Sturmian bounds for LiH₄⁶⁺ as a trigonal bipyramid

Nuclei 1–3 (charge 1) are at height z = 0, 0.72 from the z axis, at azimuths 0°, 120° and 240°; nucleus 4 (charge 1) is at (0,0,0.72); nucleus 5 (charge 3) is at (0,0,−0.72). They are held fixed. An electron in ℝ³, at distances r₁, …, r₅ from them, has H = −½Δ − 1/r₁ − 1/r₂ − 1/r₃ − 1/r₄ − 3/r₅ in atomic units. We enclose its ground energy E.

Bounds are rounded outwards (lower ones down, upper ones up), and the ratios Mv/v up for E's lower bound and down for its upper one. Gaps and percentages of −E come from the printed bounds.

The point group C₃v makes the sites within {1–3} equivalent. The table gives the distances Rᵢⱼ, the potential of the other charges Zⱼ, and ⟨H⟩ (rounded up) in each nucleus's own 1s orbital. Distances, overlaps and matrices are shown rounded, but used unrounded.
site | to 1 | to 2 | to 3 | to 4 | to 5 | Σ Zⱼ/Rᵢⱼ | 1s energy
1 | 0 | 1.25 | 1.25 | 1.02 | 1.02 | 5.53 | −4.70
4 | 1.02 | 1.02 | 1.02 | 0 | 1.44 | 5.03 | −4.46
5 | 1.02 | 1.02 | 1.02 | 1.44 | 0 | 3.64 | −8.11
Site 5 gives E ≤ −8.11, and merging all 7 units of charge gives E ≥ −24.5.

In the inner product of −½Δ + k²/2, k/rᵢ = Σₙ Pᵢₙ/n, where Pᵢₙ projects on the n² Sturmians of shell n about site i (hydrogen orbitals, all with exponent k). So H ≥ −k²/2 exactly when K = Σ ZᵢPᵢₙ/n is at most k (Birman–Schwinger). Past shell N, replacing 1/n by 1/(N+1) raises K and gives a lower bound on E, while replacing it by 0 gives an upper bound. As Σₙ Pᵢₙ = 1, either leaves a finite matrix.

For N = 1, K ≤ 3.5 + ½Σ ZᵢPᵢ₁, and that sum's nonzero eigenvalues are those of Mᵢⱼ = S(Rᵢⱼ)Zⱼ, with the overlap S(R) = (1+kR)e^(−kR). For a positive v, the top one lies between the least and greatest (Mv)ᵢ/vᵢ (Collatz–Wielandt). At k = 5.1, S(1.02) = 0.034, S(1.25) = 0.013 and S(1.44) = 0.0054. Here are M, with its columns summed over equivalent sites, and a v:
M | 1–3 | 4 | 5 | v | Mv/v
1 | 1.025 | 0.034 | 0.103 | 1 | 1.164
4 | 0.103 | 1 | 0.016 | 1 | 1.120
5 | 0.103 | 0.005 | 3 | 1 | 3.109
So K ≤ 3.5 + 3.109/2 ≤ 5.1, and E ≥ −13.005.
For the upper bound, K ≥ Σ ZᵢPᵢ₁. At k = 3.1, S(1.02) = 0.177, S(1.25) = 0.102 and S(1.44) = 0.063. Here are M, with its columns summed over equivalent sites, and a v:
M | 1–3 | 4 | 5 | v | Mv/v
1 | 1.204 | 0.177 | 0.531 | 1 | 3.327
4 | 0.531 | 1 | 0.189 | 0 | –
5 | 0.531 | 0.063 | 3 | 4 | 3.132
So K reaches 3.132 ≥ 3.1, and E ≤ −4.805.

More shells, with k tuned, give these bounds in interval arithmetic. Only functions invariant under C₃v are needed, as the ground state is positive.
N | functions | tail 7/(N+1) | lower | upper | gap/(−E) | time
1 | 3 | 7/2 | −12.6 | −4.9 | 93% | 10 ms
2 | 10 | 7/3 | −9.62 | −6.31 | 40% | 10 ms
3 | 22 | 7/4 | −8.77 | −7.49 | 15% | 10 ms
4 | 42 | 7/5 | −8.52 | −7.93 | 7.1% | 10 ms
6 | 110 | 1 | −8.37 | −8.14 | 2.8% | 20 ms
8 | 228 | 7/9 | −8.33 | −8.21 | 1.5% | 60 ms
12 | 664 | 7/13 | −8.296 | −8.256 | 0.48% | 0.4 s
16 | 1458 | 7/17 | −8.288 | −8.268 | 0.24% | 3.7 s
17 | 1725 | 7/18 | −8.287 | −8.270 | 0.21% | 5.7 s
From N = 8 to 17 the gap falls like N^−2.6. The upper bound passes site 5's −8.11 by N = 6. An uncertified Ritz calculation in 260 Gaussians gives −8.280.

A cut only misprices the weight beyond it. Here, uncertified, are the N = 17 trial state's weights ⟨Pᵢₙ⟩ in percent, the Gaussians' ⟨1/rᵢ⟩ = −∂E/∂Zᵢ, and the same derivative of the N = 2 lower bound.
site | n=1 | 2 | 3 | 4 | 5 | 6 | n>6 | ⟨1/rᵢ⟩ | at N=2
1 | 4.6 | 21.1 | 36.0 | 18.3 | 5.9 | 3.8 | 10.3 | 1.07 | 1.45
4 | 1.1 | 7.3 | 22.1 | 28.3 | 14.8 | 6.9 | 19.5 | 0.778 | 1.38
5 | 86.1 | 11.8 | 1.8 | 0.1 | 0.1 | <0.1 | 0.1 | 2.87 | 4.06
So ⟨−½Δ⟩ ≈ −8.280 + 3×1.07 + 0.778 + 3×2.87 ≈ 4.3. Cutting only some sites from 12 shells to 2 drops the lower bound from −8.296 to −9.024 for {1–3} (8.8% of −E), −8.647 for {4} (4.2%) and −8.300 for {5} (0.048%).

Taking one nucleus away, with the others fixed, releases its repulsion less the rise in E:
removed | N | new E | repulsion lost | net energy released
1 | 11 | [−7.269, −7.224] | [5.532, 5.533] | [4.469, 4.532]
4 | 15 | [−7.526, −7.509] | [5.029, 5.030] | [4.251, 4.286]
5 | 15 | [−3.4235, −3.4224] | [10.922, 10.923] | [6.057, 6.077]
Losing nucleus 5 provably releases most among these.